Density-matrix conditions for a C₁₂H₁₂ dication with one hexagon in the Hubbard model

The neutral parent is C₁₂H₁₂, with the SMILES [CH2]C([CH2])=Cc1ccc(C=C)cc1. Its 12 carbons, numbered in that order, have one π orbital each, and the 12 bonds are 1–2–3, 4–5–…–10, 11–12, 2–4, 5–12 and 8–11. The Hamiltonian is H = −t Σ hᵢⱼ + U Σ nᵢ↑nᵢ↓, where hᵢⱼ = Σσ (c†ᵢσ cⱼσ + h.c.) hops along a bond. Here t = 1 and U = 3, so energies are in units of t.

We bound E₀, the lowest energy of this finite lattice model with 10 π electrons and any spin, by minimizing ⟨H⟩ under conditions that every two-electron density matrix obeys. The dual solutions are verified in interval arithmetic.

Bounds are rounded outwards (lower ones down, upper ones up). Gaps, gains and their percentages come from the printed numbers.

The Hückel levels are ±2.236, ±1.848, ±1.414, ±1, ±0.765 and 0 (twice), so 10 free electrons close a shell below a gap of 0.765. The best determinant found, with Sᶻ = 1, gives E₀ ≤ −8.377 and a Lanczos vector of spin 0 over 627,264 determinants gives E₀ ≤ −9.668, a correlation energy of 1.291.

Averaged over spin rotations and the four permutations of the atoms that preserve H, the one- and two-electron density matrices have 2415 distinct entries, which fix ⟨H⟩ and are tied by ⟨Σnᵢ⟩ = 10 and ⟨c†c(Σnᵢ − 10)⟩ = 0. Condition D asks for ⟨A†A⟩ ≥ 0 for every combination A of products cc, which gives blocks of 78 singlet and 66 triplet pairs. Alone, it lets all 45 electron pairs take the ground state of two electrons with the one-body terms divided by 9. That energy is at least −0.4635 for a singlet and −0.4538 for a triplet, so E₀ ≥ 45×(−0.4635) = −20.8575. This puts 8.28 electrons in one orbital.

Q does the same for c†c†, and G for c†c less a constant, with 144 charge and 144 spin operators. T1 and T2 ask for ⟨A†A + AA†⟩ ≥ 0 with A made of ccc or of c†cc, in which three-electron terms cancel. Here their terms lie on at most two atoms or on one of the 15 connected triples. Symmetry splits the blocks further.

conditions | largest block | seconds | E₀ ≥ | gap/correlation energy
DQ | 49 | 9.0 | −11.999 | 181%
DG | 86 | 19 | −10.202 | 41%
DQG | 86 | 22 | −10.070 | 31%
DQG + T1 | 94 | 25 | −9.986 | 25%
DQG + T2 terms within a bond | 86 | 20 | −10.070 | 31%
DQG + T2 terms on any two atoms | 240 | 29 | −9.971 | 23%
DQG + T1 + T2 | 291 | 47 | −9.858 | 15%

The optima found violate the missing conditions by these lowest eigenvalues, for A with a unit vector of coefficients over distinct products of spin orbitals.

optimum | Q (singlet, triplet) | G (charge, spin) | T1 (spin ½, 3/2) | T2 (spin ½, 3/2)
D | −3.8, −3.8 | −12, −33 | −2.6, −1.7 | −14, −12
DQ | imposed | −0.38, −0.43 | −0.080, −0.034 | −0.45, −0.41
DG | −0.092, −0.0044 | imposed | −0.051, −0.012 | −0.049, −0.022
DQG | imposed | imposed | −0.028, −0.0043 | −0.028, −0.014
DQG + T1 | imposed | imposed | imposed | −0.020, −0.015

A most violated T2 operator at the DQG optimum has 10%, 61% and 29% of its weight on one, two and three atoms. Of the 0.212 that T1 and T2 gain together, T1 alone brings 40% and T2 within bonds 0%. Taking one block out of DQG lowers its unrounded bound by 0.468 for D's singlets, 0.362 for G's spin block, 0.131 for Q's singlets, 0.084 for G's charge block and 0.042 for D's triplets, and by under 0.001 for Q's triplets. Some of the uncertified optimal moments compare with the symmetry-averaged trial state's as follows.

moment | DQ | DQG | all five | trial state
⟨n₁⟩ | 0.671 | 0.735 | 0.704 | 0.614
⟨n₂⟩ | 0.822 | 0.832 | 0.816 | 0.794
⟨n₄⟩ | 0.792 | 0.777 | 0.787 | 0.801
⟨n₅⟩ | 0.878 | 0.865 | 0.863 | 0.880
⟨n₆⟩ | 0.881 | 0.864 | 0.872 | 0.893
⟨n₁↑n₁↓⟩ | 0.001 | 0.019 | 0.022 | 0.019
⟨n₂↑n₂↓⟩ | 0.024 | 0.093 | 0.103 | 0.103
⟨n₄↑n₄↓⟩ | 0.014 | 0.044 | 0.057 | 0.071
⟨n₅↑n₅↓⟩ | 0.036 | 0.093 | 0.107 | 0.120
⟨n₆↑n₆↓⟩ | 0.034 | 0.072 | 0.087 | 0.103
⟨h₁₂⟩ | 1.157 | 1.091 | 1.098 | 1.149
⟨h₂₄⟩ | 0.771 | 0.848 | 0.849 | 0.752
⟨h₄₅⟩ | 1.208 | 1.085 | 1.136 | 1.228
⟨h₅₆⟩ | 0.855 | 0.901 | 0.896 | 0.841
⟨h₆₇⟩ | 1.338 | 1.193 | 1.247 | 1.342
⟨S₁·S₂⟩ | −0.460 | −0.223 | −0.196 | −0.181
⟨S₂·S₄⟩ | −0.207 | −0.120 | −0.113 | −0.081
⟨S₄·S₅⟩ | −0.569 | −0.217 | −0.232 | −0.273
⟨S₅·S₆⟩ | −0.294 | −0.158 | −0.140 | −0.113
natural occupation 4 | 1.833 | 1.660 | 1.713 | 1.849
natural occupation 5 | 1.702 | 1.471 | 1.561 | 1.768
natural occupation 6 | 0.215 | 0.441 | 0.380 | 0.177
natural occupation 7 | 0.104 | 0.249 | 0.213 | 0.133

As U varies, the first three rungs give these lower bounds.

U | best determinant | trial spin | E₀ ≤ | DQ | DG | DQG | last gap/correlation energy
−4 | −25.560 | 0 | −26.752 | −181.093 | −27.214 | −27.148 | 33%
1 | −12.318 | 0 | −12.507 | −13.121 | −12.555 | −12.543 | 19%
2 | −10.143 | 0 | −10.901 | −12.414 | −11.118 | −11.057 | 21%
4 | −7.163 | 0 | −8.740 | −11.746 | −9.617 | −9.423 | 43%
8 | −5.004 | 1 | −6.753 | −11.282 | −8.556 | −8.196 | 83%
16 | −4.198 | 1 | −5.491 | −10.991 | −7.991 | −7.484 | 154%